Local energies of the spin-(1, ½) XX chain with single-ion anisotropy

Each cell n ∈ ℤ has spins aₙ and bₙ of lengths 1 and ½ (ħ = 1), and

H = Σₙ [aˣₙbˣₙ + aʸₙbʸₙ + bˣₙaˣₙ₊₁ + bʸₙaʸₙ₊₁ + 0.5 (aᶻₙ)²].

Bound the ground-state energy per cell, e, by Barta's inequality with Jastrow functions.

Bounds are rounded outwards (lower ones down, upper ones and ⟨H⟩ up), but values after ≈ are rounded to the nearest. Gaps come from the printed bounds.

Turning every aₙ by π about z leaves no positive off-diagonal element. The ground state is then nonnegative, so for any ψ > 0, e is an average of the local energy Hψ/ψ per cell over configurations, and at least its minimum. For spins of length s and z component m, put ψ = φ Π √binomial(2s, s + m). A step from m to m ± 1 then contributes s ∓ m in place of a square root. A pattern lists the sites in the order a₁, b₁, a₂, … and repeats. In patterns, +, 0 and − are m = 1, 0 and −1.

For φ = 1 the local energy is 0.5 on +↑, −1.5 on +↓, −1 on 0↑, −0.5 on +↑+↓ and −1.25 on +↓0↓, and a search of all patterns finds nothing lower than −1.5.

For φ = Πₙ u^((aᶻₙ)²), lowering aᶻₙ and raising bᶻₙ multiplies φ by u^(−2aᶻₙ + 1); lowering bᶻₙ and raising aᶻₙ₊₁, by u^(2aᶻₙ₊₁ + 1) (with the values before the move).

pattern | local energy | at u = 6/5
+↑ | 0.5 | 0.5000
+↓ | 0.5 − 2u⁻¹ | −1.1667
0↑ | −u | −1.2000
+↑+↓ | 0.5 − u⁻¹ | −0.3333
+↓0↓ | 0.25 − u⁻¹ − 0.5u | −1.1833

Each piece of the local energy depends on at most two consecutive spins, so a configuration is a path through overlapping words, and the lowest is a cycle. The table shows a few, including the lowest from a search of them all, the pattern 0↑, so e ≥ −1.2.

For φ = Πₙ u^((aᶻₙ)²) v^(2 (aᶻₙbᶻₙ + bᶻₙaᶻₙ₊₁)), lowering aᶻₙ and raising bᶻₙ multiplies φ by u^(−2aᶻₙ + 1) v^(−2bᶻₙ₋₁ + 2aᶻₙ + 2aᶻₙ₊₁ − 1); lowering bᶻₙ and raising aᶻₙ₊₁, by u^(2aᶻₙ₊₁ + 1) v^(−2aᶻₙ − 2aᶻₙ₊₁ + 2bᶻₙ₊₁ − 1).

pattern | local energy | at u = 5/6, v = 7/8
+↑ | 0.5 | 0.5000
+↓ | 0.5 − 2u⁻¹v⁴ | −0.9068
0↑ | −u | −0.8333
+↑+↓ | 0.5 − u⁻¹v² | −0.4188
+↑−↓ | 0.5 − u⁻¹v⁻² | −1.0673
0↑0↓ | −uv⁻² | −1.0884
+↓0↑−↑0↓ | 0.25 − u⁻¹v² − 0.5u | −1.0854

With words of four spins, the search finds no cycle below the pattern 0↑0↓, so e ≥ −160/147 ≈ −1.0884.

A matrix-product state of bond dimension 32 gives e ≤ −0.955. Each row below optimizes one factor for every product of z components of its type and of even degree. Distances count places in the order above. The factors printed above were simplified, so a row of the same type can do better. A gap is the distance to −0.955 as a fraction of that bound's depth below the infinite-temperature energy of 1/3.

products | factors | e ≥ | gap | some lowest patterns | ⟨H⟩ in ψ | time
one site | 1 | −1.187 | 18% | 0↓, −↑ | −0.693 | 0.01 s
pairs, distance ≤ 1 | 3 | −1.086 | 10% | +↑−↓, +↓−↑, 0↑0↓ | −0.872 | 0.01 s
pairs, distance ≤ 2 | 5 | −1.039 | 6.5% | +↑−↓, +↓−↑, 0↑0↓ | −0.863 | 0.03 s
pairs, distance ≤ 3 | 7 | −1.000 | 3.5% | 0↑0↓, +↑−↓+↓+↓−↑, +↓0↓0↑0↑−↑0↓ | −0.921 | 0.04 s
pairs, distance ≤ 4 | 9 | −0.986 | 2.4% | 0↑0↓, 0↑0↑0↓0↓ | −0.932 | 0.2 s
degree ≤ 4, distance ≤ 2 | 9 | −1.039 | 6.5% | +↑−↓, +↓0↓, +↓−↑ | −0.848 | 0.07 s
degree ≤ 4, distance ≤ 3 | 19 | −0.999 | 3.4% | 0↑0↓, +↑−↓−↑, +↓0↑−↑0↓ | −0.909 | 0.3 s

So local energies and that state give −0.986 ≤ e ≤ −0.955. The lower bound comes from the optimized factors of the row “pairs, distance ≤ 4”, by a separate certificate that is not printed. For comparison, locally translation-invariant density matrices on seven spins give e ≥ −0.976 (2 s), a gap of 0.021, which is 1.5 times narrower than the 0.031 of local energies. Altogether, with those density matrices, −0.976 ≤ e ≤ −0.955.